The magnetization curve of a spin-½ Heisenberg strip with three sites, three triangles and one square per cell

Each cell n ∈ ℤ has spins aₙ, bₙ and cₙ of length ½ (ħ = 1), and

H = H₀ − h Sᶻ_total, with H₀ = Σₙ [aₙ·bₙ + aₙ·cₙ + cₙ·bₙ₊₁ + aₙ·bₙ₊₁ + bₙ·aₙ₊₁ + bₙ·cₙ₊₁ + cₙ·aₙ₊₂].

Bound M, the ground state's Sᶻ per cell, for h ≥ 0.

Bounds on energies, M and h are rounded outwards (lower ones down, upper ones up). Widths come from the printed bounds.

Let e(h) be the ground-state energy per cell. At h = 2.4, the translates of

K = 0.65 a₁·b₁ + 0.35 a₂·b₂ + 0.55 a₁·c₁ + 0.45 a₂·c₂ + c₁·b₂ + a₁·b₂ + 0.3 b₁·a₂ + 0.7 b₂·a₃ + b₁·c₂ + c₁·a₃ − 1.3 aᶻ₁ − 0.35 aᶻ₂ − 0.75 aᶻ₃ − 1.15 bᶻ₁ − 1.25 bᶻ₂ − 1.2 cᶻ₁ − 1.2 cᶻ₂

add up to H. The lowest sectors of K begin at −2.201 for total Sᶻ = −½ (35 states), −2.853 for ½ (35), −2.8594 for 3/2 (21) and −2.670 for 5/2 (7). So e(2.4) ≥ −2.860.

Below, L ≤ e comes in the same way from clusters of up to eleven spins, with optimized weights. These are separate certificates, which are not printed, and L(2.4) = −2.629 improves on the bound from K. A matrix-product state with ⟨H₀⟩ ≤ ε and magnetization m (both rounded safely) gives e ≤ U = ε − hm, rounded up. Reversing all spins shows that M ≥ 0 for h > 0. A ground state at h is a trial state at h′, so (h′ − h)M ≤ U(h) − L(h′), and the best h′ on each side gives the last column. A cluster certificate proves M = 1.5 for h > 4.001.

h | ε | m | U | L | proved M
0 | −1.5853 | 0 | −1.5853 | −1.776 | within ±0.35
0.4 | −1.5631 | 0.099 | −1.6027 | −1.807 | 0 to 0.49
0.8 | −1.4236 | 0.3241 | −1.6828 | −1.888 | 0 to 0.58
1.2 | −1.2612 | 0.5 | −1.8612 | −2.003 | 0.07 to 0.64
1.6 | −1.2612 | 0.5 | −2.0612 | −2.18 | 0.21 to 0.71
2 | −1.0148 | 0.6285 | −2.2718 | −2.371 | 0.33 to 0.83
2.4 | −0.6941 | 0.775 | −2.5541 | −2.629 | 0.46 to 0.95
2.8 | −0.3478 | 0.9082 | −2.8907 | −2.934 | 0.65 to 1.08
3.2 | 0.0744 | 1.0488 | −3.2817 | −3.319 | 0.86 to 1.18
3.6 | 0.5963 | 1.2022 | −3.7316 | −3.753 | 1.03 to 1.30
4 | 1.75001 | 1.5 | −4.24999 | −4.25001 | 1.24 to 1.5
4.4 | 1.75 | 1.5 | −4.85 | −4.85 | 1.5

The trial states stay at m ≈ 1/2 (1/3 of saturation) from h = 1.2 to 1.6, but with U − L up to 0.1418 there, M is held only loosely. The trial state at h = 1.2 has, averaged over n, ⟨aᶻₙ⟩ = 0.308, ⟨bᶻₙ⟩ = −0.236, ⟨cᶻₙ⟩ = 0.428, ⟨aₙ·bₙ⟩ = −0.412, ⟨aₙ·cₙ⟩ = 0.179, ⟨cₙ·bₙ₊₁⟩ = −0.243, ⟨aₙ·bₙ₊₁⟩ = −0.316, ⟨bₙ·aₙ₊₁⟩ = −0.277, ⟨bₙ·cₙ₊₁⟩ = −0.318 and ⟨cₙ·aₙ₊₂⟩ = 0.125.

At h = 1.6, the rows 0.8 and 2.4 give (−1.888 + 2.0612)/0.8 ≤ M ≤ (−2.0612 + 2.629)/0.8. That interval depends on the cluster (a run of sites in the order a₁, b₁, c₁, a₂, …) as follows.

best of up to three clusters of each length, by the sum of both L | L(0.8) | L(2.4) | M(1.6) | width, as a part of saturation | time
c₁…c₃ | −2.305 | −2.863 | 0 to 1.01 | 67% | 0.2 s
a₁…b₃ | −2.303 | −2.748 | 0 to 0.86 | 57% | 0.3 s
a₁…c₃ | −2.015 | −2.706 | 0.05 to 0.81 | 51% | 0.9 s
a₁…a₄ | −1.969 | −2.648 | 0.11 to 0.74 | 42% | 2 s
first table (up to 11 spins) | −1.888 | −2.629 | 0.21 to 0.71 | 33% | 3 s

The rounded table can't prove an exactly flat plateau, but it limits how wide one can be. A state of magnetization M has ⟨H₀⟩ ≥ L + hM for every row of the first table. To be a ground state it must lie at or below every trial energy, which is possible only between the fields listed here for chosen values of M.

M | ⟨H₀⟩ ≥ | lowest h | highest h
0 | −1.776 | 0 | (−1.2612 + 1.776)/0.5 ≤ 1.03
1/2 | −1.371 | (−1.371 + 1.5631)/(0.5 − 0.099) ≥ 0.47 | (−0.6941 + 1.371)/(0.775 − 0.5) ≤ 2.47
1 | −0.119 | (−0.119 + 0.6941)/(1 − 0.775) ≥ 2.55 | (0.5963 + 0.119)/(1.2022 − 1) ≤ 3.54